A particle in a polyiamond of 35 triangles

▲A ·· ▲B ▼C ▲D ▼E ▲F ▼G ··
▼H ▲I ▼J ▲K ▼L ▲M ▼N ▲O ▼P
▲Q ▼R ▲S ▼T ▲U ▼V ▲W ▼X ▲Y
▼Z ▲a ▼b ▲c ▼d ▲e ▼f ▲g ··
·· ·· ·· ·· ▲h ▼i ·· ·· ··

These equilateral triangles of side 1 are joined along their common edges. Bound the lowest eigenvalue λ₁ of the continuum −∇² with hard walls. Where is the particle?

Bounds are rounded outwards (lower ones down, upper ones up), and the tabulated levels μ are rounded down. Gaps come from the printed bounds.

The area is 35√3/4, so Faber–Krahn gives λ₁ ≥ 1.198. Along the three lattice directions, chord lengths ℓ are at most (5, 4, 4) in I, J, K, L, M, R, S, T, U, V and W; (4, 4, 4) in b, c, d, e and f; (5, 4, 3) in N, O and X. Each chord costs at least π²/ℓ², |∇ψ|² is 2/3 of the three squared derivatives' sum, and no triangle, listed or not, has a smaller Σ1/ℓ² than the first, so λ₁ ≥ (2π²/3)(1/25 + 1/16 + 1/16) ≥ 1.085.

Crouzeix–Raviart functions are linear on each triangle and match only at edge midpoints. Their lowest level μ obeys μu = 16u − 4s, where s sums u over the other edges of an edge's two triangles. By Collatz–Wielandt, the largest s/u for any positive u on the 42 inner edges bounds μ from below:

edge | u | s | s/u ≤
AH | 8 | 29 | 3.625
BC | 19 | 38 + 32 = 70 | 3.685
BJ | 38 | 19 + 50 + 71 = 140 | 3.685
CD | 32 | 19 + 34 + 64 = 117 | 3.657
DE | 34 | 32 + 64 + 28 = 124 | 3.648
DL | 64 | 32 + 34 + 84 + 85 = 235 | 3.672
EF | 28 | 34 + 21 + 48 = 103 | 3.679
FG | 21 | 28 + 48 = 76 | 3.620
FN | 48 | 28 + 21 + 75 + 53 = 177 | 3.688
HI | 29 | 8 + 50 + 46 = 104 | 3.587
IJ | 50 | 38 + 29 + 46 + 71 = 184 | 3.680
IR | 46 | 29 + 50 + 32 + 58 = 169 | 3.674
JK | 71 | 38 + 50 + 84 + 89 = 261 | 3.677
KL | 84 | 64 + 71 + 89 + 85 = 309 | 3.679
KT | 89 | 71 + 84 + 80 + 92 = 327 | 3.675
LM | 85 | 64 + 84 + 75 + 91 = 314 | 3.695
MN | 75 | 48 + 85 + 91 + 53 = 277 | 3.694
MV | 91 | 85 + 75 + 93 + 82 = 335 | 3.682
NO | 53 | 48 + 75 + 27 + 45 = 195 | 3.680
OP | 27 | 53 + 45 = 98 | 3.630
OX | 45 | 53 + 27 + 58 + 28 = 166 | 3.689
QR | 32 | 46 + 12 + 58 = 116 | 3.625
QZ | 12 | 32 + 11 = 43 | 3.584
RS | 58 | 46 + 32 + 80 + 55 = 213 | 3.673
ST | 80 | 89 + 58 + 55 + 92 = 294 | 3.675
Sb | 55 | 58 + 80 + 28 + 35 = 201 | 3.655
TU | 92 | 89 + 80 + 93 + 77 = 339 | 3.685
UV | 93 | 91 + 92 + 77 + 82 = 342 | 3.678
Ud | 77 | 92 + 93 + 45 + 54 = 284 | 3.689
VW | 82 | 91 + 93 + 58 + 59 = 301 | 3.671
WX | 58 | 45 + 82 + 59 + 28 = 214 | 3.690
Wf | 59 | 82 + 58 + 47 + 29 = 216 | 3.662
XY | 28 | 45 + 58 = 103 | 3.679
Za | 11 | 12 + 28 = 40 | 3.637
ab | 28 | 55 + 11 + 35 = 101 | 3.608
bc | 35 | 55 + 28 + 45 = 128 | 3.658
cd | 45 | 77 + 35 + 54 = 166 | 3.689
de | 54 | 77 + 45 + 47 + 30 = 199 | 3.686
ef | 47 | 59 + 54 + 30 + 29 = 172 | 3.660
ei | 30 | 54 + 47 + 9 = 110 | 3.667
fg | 29 | 59 + 47 = 106 | 3.656
hi | 9 | 30 | 3.334

So μ ≥ 16 − 4×314/85 = 104/85, from LM. Liu's bound 1/λ₁ ≤ 1/μ + (0.1893h)² allows for what such functions miss on triangles of side h. With h = 1 it gives λ₁ ≥ 1.172. From above, take a continuous piecewise linear ψ with these values on the lattice with h = 1/2, where dots lie on the wall:

     ·       ·   ·   ·   ·   ·   ·   ·
   ·   ·   ·   5   7   7   5   2   ·
 ·   1   ·   7  12  13  12   8   ·   ·   ·
   ·   3   9  15  18  17  14   8   3   ·
     ·   8  14  19  20  18  13   6   ·
   ·   5  12  16  19  18  14   8   3   ·
 ·   3   7  11  14  15  13   8   ·   ·   ·
   ·   3   5   7   8   8   6   3   ·
     ·   ·   ·   ·   ·   3   ·   ·   ·
                   ·   1   ·
                 ·   ·   ·

With Σψ² = 5948 and Σψψ′ = 16132 over neighbouring pairs, λ₁ ≤ 32(17844 − 16132)/(17844 + 16132) ≤ 1.613. On finer meshes, the same two methods give:

h | edges | μ | lower | upper | gap/upper | time
1/2 | 189 | 1.418 | 1.400 | 1.600 | 13% | 10 ms
1/4 | 798 | 1.465 | 1.460 | 1.534 | 4.8% | 20 ms
1/8 | 3276 | 1.4837 | 1.482 | 1.511 | 1.9% | 60 ms
1/16 | 13272 | 1.491 | 1.490 | 1.503 | 0.86% | 0.8 s (also bounding λ₂ to λ₅)

Given λ₂ ≥ 3.4 from the last mesh, Lehmann–Goerisch with 3253 quartic functions narrows this to 1.496436 ≤ λ₁ ≤ 1.496482.

From the largest down, the probabilities in the best trial state, and in brackets those of the Crouzeix–Raviart eigenvector at h = 1 (both uncertified), are T 10.4% (9.0%), U 10.0% (9.2%), V 9.6% (9.5%), K 9.3% (7.9%), M 9.0% (8.6%), L 8.5% (7.4%), S 5.7% (4.9%), W 4.1% (5.4%), d 4.1% (4.3%), J 3.7% (3.5%), N 3.7% (4.4%), D 2.9% (2.5%) and the other 23 together 19.0% (23.4%).